Ground-state bootstrap of two coupled Kerr oscillators with one- and three-photon driving

Bosonic modes a and b have, with no cut-off on the number of quanta,
  H = a†²a² + 2a†a − 2(a† + a) + 0.5b†²b² + 2b†b − 0.25(b†³ + b³) − 0.25(a†²b + b†a²).
Bound its lowest eigenvalue E₀ on both sides.

Bounds, including derived ones, are rounded outwards (lower ones down, upper ones up). Widths and growth factors come from the printed numbers.

Means are taken in a ground state, averaged over complex conjugation, so they are real. The equations of motion are
  [a, H] = 2a†a² − 0.5a†b + 2a − 2
  [b, H] = b†b² − 0.25a² − 0.75b†² + 2b
Stationarity, ⟨[O, H]⟩ = 0, gives
  O = a: 2⟨a†a²⟩ − 0.5⟨b†a⟩ + 2⟨a⟩ − 2 = 0
  O = b: ⟨b†b²⟩ − 0.25⟨a²⟩ − 0.75⟨b²⟩ + 2⟨b⟩ = 0
  O = a²: 4⟨a†a³⟩ − ⟨a†ab⟩ + 6⟨a²⟩ − 4⟨a⟩ − 0.5⟨b⟩ = 0
  O = a†b: −2⟨a†b†a²⟩ + ⟨b†²ab⟩ − 0.25⟨a†a²⟩ − 0.75⟨ab²⟩ + 0.5⟨b†ab⟩ + 2⟨b⟩ = 0
  O = ab: 2⟨a†a²b⟩ + ⟨b†ab²⟩ − 0.25⟨a³⟩ − 1.25⟨b†²a⟩ + 4⟨ab⟩ − 2⟨b⟩ = 0
No operator lowers the ground energy, so ⟨O†[H, O]⟩ ≥ 0:
  O = a: −2⟨a†²a²⟩ + 0.5⟨b†a²⟩ − 2⟨a†a⟩ + 2⟨a⟩ ≥ 0
  O = a†: 2⟨a†²a²⟩ − 0.5⟨b†a²⟩ + 6⟨a†a⟩ − 2⟨a⟩ + 2 ≥ 0
  O = b: −⟨b†²b²⟩ + 0.25⟨b†a²⟩ + 0.75⟨b³⟩ − 2⟨b†b⟩ ≥ 0
  O = b†: ⟨b†²b²⟩ − 0.25⟨b†a²⟩ − 0.75⟨b³⟩ + 4⟨b†b⟩ + 2 ≥ 0
  O = a†a: ⟨b†a²⟩ + 2⟨a⟩ ≥ 0
  O = a†b: 2⟨a†²b†a²b⟩ − ⟨a†b†²ab²⟩ + 0.25⟨a†b†a³⟩ − 0.5⟨b†²a²b⟩ + 0.75⟨a†ab³⟩ + 4⟨a†b†ab⟩ − ⟨b†²b²⟩ + 0.25⟨b†a²⟩ − 2⟨b†ab⟩ + 0.75⟨b³⟩ ≥ 0

For a short certificate, H equals −1.72 + v†Gv, where the positive pivots of G's Gaussian elimination show that it is a sum of squares:
  v = (b², a², b†², b, a, b†, a†, 1), G = [0.48564, 0, 0, −0.000439, 0, −0.08784, 0, −0.0025; 0, 1, 0, −0.25, 0, 0, 0, −0.3498; 0, 0, 0.01436, −0.16216, 0, 0.000439, 0, 0.00774; −0.000439, −0.25, −0.16216, 1.92613, 0, −0.00524, 0, −0.0016; 0, 0, 0, 0, 1.93629, 0, 0.3498, −1.694; −0.08784, 0, 0.000439, −0.00524, 0, 0.01643, 0, 0.000722; 0, 0, 0, 0, 0.3498, 0, 0.06371, −0.306; −0.0025, −0.3498, 0.00774, −0.0016, −1.694, 0.000722, −0.306, 1.61114], pivots ≈ 0.49, 1.0, 0.014, 0.032, 1.9, 5.2×10⁻⁴, 5.2×10⁻⁴, 0.0025
So E₀ ≥ −1.72.

By themselves, squares O†O with O above degree 2 add nothing, since their leading terms can't cancel. They count in the rows that impose both ⟨O†O⟩ ≥ 0 and ⟨O†[H, O]⟩ ≥ 0. The table has the least and greatest ⟨H⟩ that the constraints allow, for all O up to a degree, from exactly checked semidefinite duals. The width between them is relative to 0.0969, the best upper bound's gain over the best coherent state, whose energy is about −1.5884.

constraints | free moments | lower | upper | width | seconds
squares only | 37 | −1.68561 | none | — | 0.03
both, degree 2 | 59 | −1.68561 | −1.6542 | 0.32 | 0.1
both, degree 3 | 133 | −1.685323 | −1.68498 | 0.0035 | 2
both, degree 4 | 245 | −1.6852600211 | −1.6852600171 | 4.1×10⁻⁸ | 30

A trial state with 30 oscillator states a mode gives E₀ ≤ −1.6852600194. With constraints left out at degree 3, each bound's distance from the opposite end of the best interval, [−1.6852600211, −1.6852600194], grows by the factor in brackets:

restriction | lower | upper
O above degree 2 only annihilates | −1.68559 (×5.2) | −1.6826 (×9.5)
O above degree 2 has at most one creation operator | −1.68556 (×4.8) | −1.6827 (×9.1)
no O above degree 2 mixes modes | −1.68539 (×2.1) | −1.6831 (×7.7)
⟨O†[H, O]⟩ ≥ 0 only to degree 2, stationarity kept | −1.68555 (×4.6) | −1.6830 (×8.1)
⟨O†O⟩ only to degree 2 | −1.68561 (×5.6) | −1.6657 (×70)

With ⟨H⟩ at most the trial state's energy, the constraints bound other means, beside uncertified values.

mean of | certified at degree 3 | an optimum with squares only
a†a | [0.52490, 0.52492] | 0.52
b†b | [0.01804, 0.01827] | 0.018
a†²a² | [0.16898, 0.16900] | 0.17
a† + a | [1.42764, 1.42766] | 1.43
a†² + a² | [0.78916, 0.78918] | 0.79
a†b + b†a | [0.07792, 0.07799] | 0.078
a†b† + ab | [0.06614, 0.06624] | 0.066
a†b†ab | [0.00935, 0.00949] | 0.011

The best coherent state, rounded to a = 0.7 and b = 0.1, gives E₀ ≤ −1.5848. On the Fock states |0, 0⟩, |0, 3⟩, |1, 0⟩, |2, 0⟩, |3, 0⟩,
  H = [0, −0.25√6, −2, 0, 0; −0.25√6, 9, 0, 0, 0; −2, 0, 2, −2√2, 0; 0, 0, −2√2, 6, −2√3; 0, 0, 0, −2√3, 12],
and the vector (1, 0.06, 0.81, 0.34, 0.09) gives E₀ ≤ −1.653. The ratio ⟨a†²a²⟩/⟨a†a⟩² is in [0.6132, 0.6134], so the number distribution is narrower than Poisson's. The variance of a + a† is in [0.8007, 0.8009], below the vacuum's 1.